When do the charges 1 and −4 bind the state (0,0,2)?

An electron in ℝ³ has H = −½Δ − 1/r_A + 4/r_B in atomic units, with A and B fixed R apart. In ξ = (r_A+r_B)/R and η = (r_B−r_A)/R, that state has axial angular momentum m = 2, no node in ξ and no node in η. We enclose the critical distance R* beyond which its energy E is negative.

Bounds are rounded outwards (lower ones down, upper ones up). Gaps and percentages come from the printed bounds, and the last table's shares are rounded down.

Far apart it is A's n = 3 parabolic state with n₁ = 0 and n₂ = 0, and E ≈ −1/18 + 4/R, whose first two terms cancel at R = 72. By scaling, a level once bound stays so as R grows. At zero energy, 2r_Ar_B·H splits into X = −∂(ξ²−1)∂ + 4/(ξ²−1) + 3Rξ and Y = −∂(1−η²)∂ + 4/(1−η²) − 5Rη. The state is bound exactly when X's lowest eigenvalue α and Y's lowest β have α + β < 0.
Put κ² = 6R and x = κ(ξ−1). Expand in Laguerre functions, f = x e^(−x/2) Σ cₖLₖ⁽²⁾(x), whose squared norms go as the binomials C(k+2,2). X is the diagonal κ(2k+3) + κ²/2 + ¼, plus D†D with D = x d/dx + ½, minus 2κ/(x+2κ). D†D is a sum of squares, Σ ¼C(k+2,2)[k·cₖ₋₁ − (k+3)cₖ₊₁]². The last term is −1 plus more squares, since f²x/(x+2κ) is the minimum of (f−d)² + xd²/(2κ) over a second series d with coefficients dₖ. On series Σ (2l+1)uₗPₗ⁽²⁾(η) of associated Legendre functions, Y has the form Σ C(l+2,4)[(2l+1)(l²+l−5R)uₗ² + 5R(l+3)(uₗ−uₗ₊₁)²]. Dropping squares lowers every eigenvalue, setting coefficients to zero raises it, and the negative pivots of Gaussian elimination count a form's negative eigenvalues. Forms are shown rounded, but their pivots come from the exact ones.

Take κ = 20, so R = 200/3, and drop the squares that reach k ≥ 2 or l ≥ 13. X − 258 leaves a tail ≥ 81.2 and
1.25c₀² + 123.8c₁² + 0.25(3c₁)² + (c₀ − d₀)² + 3(c₁ − d₁)² + 0.075(d₀ − d₁)²,
with the pivots 1.08 (d₀), 1.32 (c₀), 3.07 (d₁), 126 (c₁), so α ≥ 258. Y + 258 leaves a tail ≥ 106 and this matrix:
l | diagonal | to l+1 | pivot
2 | 1320 | −1667 | 1320
3 | 9450 | −10000 | 7346
4 | 37530 | −35000 | 23916
5 | 110880 | −93333 | 59660
6 | 273000 | −210000 | 126987
7 | 593460 | −420000 | 246182
8 | 1178100 | −770000 | 461556
9 | 2181960 | −1320000 | 897392
10 | 3825360 | −2145000 | 1.88×10⁶
11 | 6413550 | −3.337×10⁶ | 3.97×10⁶
12 | 5355350 | – | 2.55×10⁶
With no negative pivot, β ≥ −258, so R* ≥ 200/3.

Take κ = 21, so R = 73.5, and zero the coefficients with k ≥ 2 or l ≥ 13. X − 285 leaves the form
−2.25c₀² + 119.3c₁² + 0.25(3c₁)² + 0.75c₀² + 1.5(2c₁)² + (c₀ − d₀)² + 3(c₁ − d₁)² + 0.07143(d₀ − d₁)² + 0.2857d₁²,
with the pivots 1.07 (d₀), −1.43 (c₀), 3.36 (d₁), 128 (c₁), so α < 285. Y + 285 leaves this matrix:
l | diagonal | to l+1 | pivot
2 | 1455 | −1838 | 1455
3 | 10395 | −11025 | 8074
4 | 41175 | −38588 | 26121
5 | 121275 | −102900 | 64272
6 | 297570 | −231525 | 132826
7 | 644490 | −463050 | 240925
8 | 1274490 | −848925 | 384523
9 | 2351250 | −1455300 | 477048
10 | 4106025 | −2.365×10⁶ | −333563
11 | 6857565 | −3678675 | 2.36×10⁷
12 | 11036025 | – | 1.05×10⁷
With one negative pivot, β < −285, so R* < 73.5.

With R tuned, longer cuts close in on R*:
Laguerre terms | Legendre terms | R* ≥ | R* < | gap/R* | time
2 | 2 | 22.8 | none | – | 10 ms
2 | 5 | 40 | 124 | 118% | 10 ms
2 | 8 | 61.3 | 73.6 | 17% | 10 ms
2 | 11 | 69.9 | 71.1 | 1.7% | 10 ms
3 | 14 | 70.9500 | 70.9525 | 0.0035% | 20 ms
4 | 17 | 70.95137 | 70.95215 | 0.0011% | 20 ms
6 | 17 | 70.9521181 | 70.9521215 | 4.8×10⁻⁶% | 30 ms
The estimate 72 was 1.5% too large.

Past 71.0, separation at E < 0 encloses the energy:
R | E | share of −1/18, at least | large-R series
78 | [−0.00677, −0.00486] | 8.7% | −0.00427
92 | [−0.0125, −0.0124] | 22% | −0.0121
110 | [−0.0194, −0.0193] | 34% | −0.0192
140 | [−0.0271, −0.0270] | 48% | −0.0270
210 | [−0.0366, −0.0365] | 65% | −0.0365
350 | [−0.0442, −0.0441] | 79% | −0.0441